Klein–Gordon levels of a pion bound to a uniformly charged O nucleus, from both sides

In the continuum in three dimensions (ħ = c = 1, unit mass), (E − V)²ψ = (1 − ∇²)ψ with V = −0.0584(3 − r²/4.84)/4.4 for r < 2.2 and −0.0584/r beyond. This models a fixed nucleus with Z = 8, with rounded parameters and no other forces, and mc² is taken as 139.6 MeV. Bound the lowest positive E for ℓ = 0 and ℓ = 1. Errors are relative to the binding energy 1 − E.

Bounds are rounded outwards (lower ones down, upper ones up). Errors come from the printed numbers.

In each sector, and for any φ(r), completing a square gives 1 − ∇² ≥ M = 1 + φ′ + (2ℓ + 2)φ/r − φ². A solution needs (E − V)² ≥ M somewhere, and V ≤ 0, so E ≥ inf L with L = V + √M. From above, a trial energy E < 1 is at or above the level once ⟨(E − V)²⟩ ≥ 1 + ⟨p²⟩ in some state, so any reduced radial function u gives E ≤ ⟨V⟩ + √(1 + ⟨p²⟩ − ⟨V²⟩ + ⟨V⟩²). From a simple start, and with coefficients from convex optimization, each step adds the term that does best and can be rounded and proved in interval arithmetic, with near ties going to the shorter formula. A few of the others, picked by rank, are compared with it, using unrounded and uncertified optima. The tables give L at a few radii, the lower bound's error, and the time to round and prove it. Errors are measured from the middle of a validated node count's interval.

Take ℓ = 0. As V ≥ −0.0584/r, N = ½ + √(0.25 − 0.00341056) ≈ 0.996578 gives E ≥ N/√(N² + 0.00341056) ≥ 0.998287 (1.2%).
1. With φ = 0.0591, M = 0.1182/r + 0.99650719 and L ≥ 0.998252, tightest at r = ∞.
2. Adding e^(−r) removes 66% of the error. That gain would be 96% as large with r/(4 + r²) and 74% with 1/(100 + r). With φ = 0.05846 − 0.05e^(−r), M = 0.11692/r + 0.9965824284 − 0.1e^(−r)/r + 0.055846e^(−r) − 0.0025e^(−2r) and L ≥ 0.998289, tightest at r ≈ 9.0 and ∞.
A node count gives 0.998307930 < E < 0.998307931.
step | L(4) | L(11) | L(23) | L(41) | L(70) | error | time
1 | 0.998345 | 0.998311 | 0.998284 | 0.998271 | 0.998263 | 3.3% | 30 ms
2 | 0.998502 | 0.998291 | 0.998293 | 0.998293 | 0.998292 | 1.1% | 80 ms
u = r e^(−0.058r) has ⟨p²⟩ = 0.003364, ⟨V⟩ ≈ −0.003367339 and ⟨V²⟩ ≈ 0.000020155, so the root is about 1.001676187 and E ≤ 0.99830885 (0.054%). u = r^1.02 e^(−0.0588r) has ⟨p²⟩ ≈ 0.003324462, ⟨V⟩ ≈ −0.003348507 and ⟨V²⟩ ≈ 0.000019744, so the root is about 1.001656593 and E ≤ 0.99830809 (0.0094%). The Schrödinger level, near 0.99831356 with its rest mass, is too high by about 0.33%.

Take ℓ = 1. As V ≥ −0.0584/r, N = ½ + √(2.25 − 0.00341056) ≈ 1.9988627 gives E ≥ N/√(N² + 0.00341056) ≥ 0.99957346778 (0.00019%).
1. With φ = 0.02958, M = 0.11832/r + 0.9991250236 and L ≥ 0.999562, tightest at r = ∞.
2. Adding r/(5 + r) removes 98% of the error. That gain would be 99.9% as large with r/√(400 + r²). With φ = 0.02981 − 0.000617r/(5 + r), M = 0.11924/r + 0.9991113639 − 0.003085/(5 + r) + 0.00003678554r/(5 + r) + 0.000617r/(5 + r)² − 0.000000380689r²/(5 + r)² and L ≥ 0.99957329, tightest at r ≈ 2.2 and 77.
3. Adding r/√(25 + r²) removes 98% of the error. That gain would be 95% as large with r/(100 + r²). With φ = 0.029898 − 0.000229r/(5 + r) − 0.00046476r/√(25 + r²), φ′ + 4φ/r = 0.119592/r − 0.000229(25 + 4r)/(5 + r)² − 0.00046476(125 + 4r²)/(25 + r²)^(3/2) and L ≥ 0.999573465, tightest at r ≈ 68.
A node count gives 0.99957346859 < E < 0.99957346860.
step | L(20) | L(48) | L(80) | L(120) | L(200) | error | time
1 | 0.999597 | 0.999578 | 0.999572 | 0.999569 | 0.999566 | 2.7% | 20 ms
2 | 0.99957633 | 0.99957346 | 0.99957330 | 0.99957336 | 0.99957348 | 0.042% | 0.1 s
3 | 0.9995735154 | 0.9995734653 | 0.9995734651 | 0.9995734651 | 0.9995734651 | 0.00084% | 0.3 s
u = r² e^(−0.029r) has ⟨p²⟩ = 0.000841, ⟨V⟩ ≈ −0.0008467993 and ⟨V²⟩ ≈ 0.0000009560, so the root is about 1.0004202922 and E ≤ 0.999573493 (0.0057%).

Without the node counts, the best bounds above put the step from one of these levels to the next between 0.1766 and 0.1794 MeV.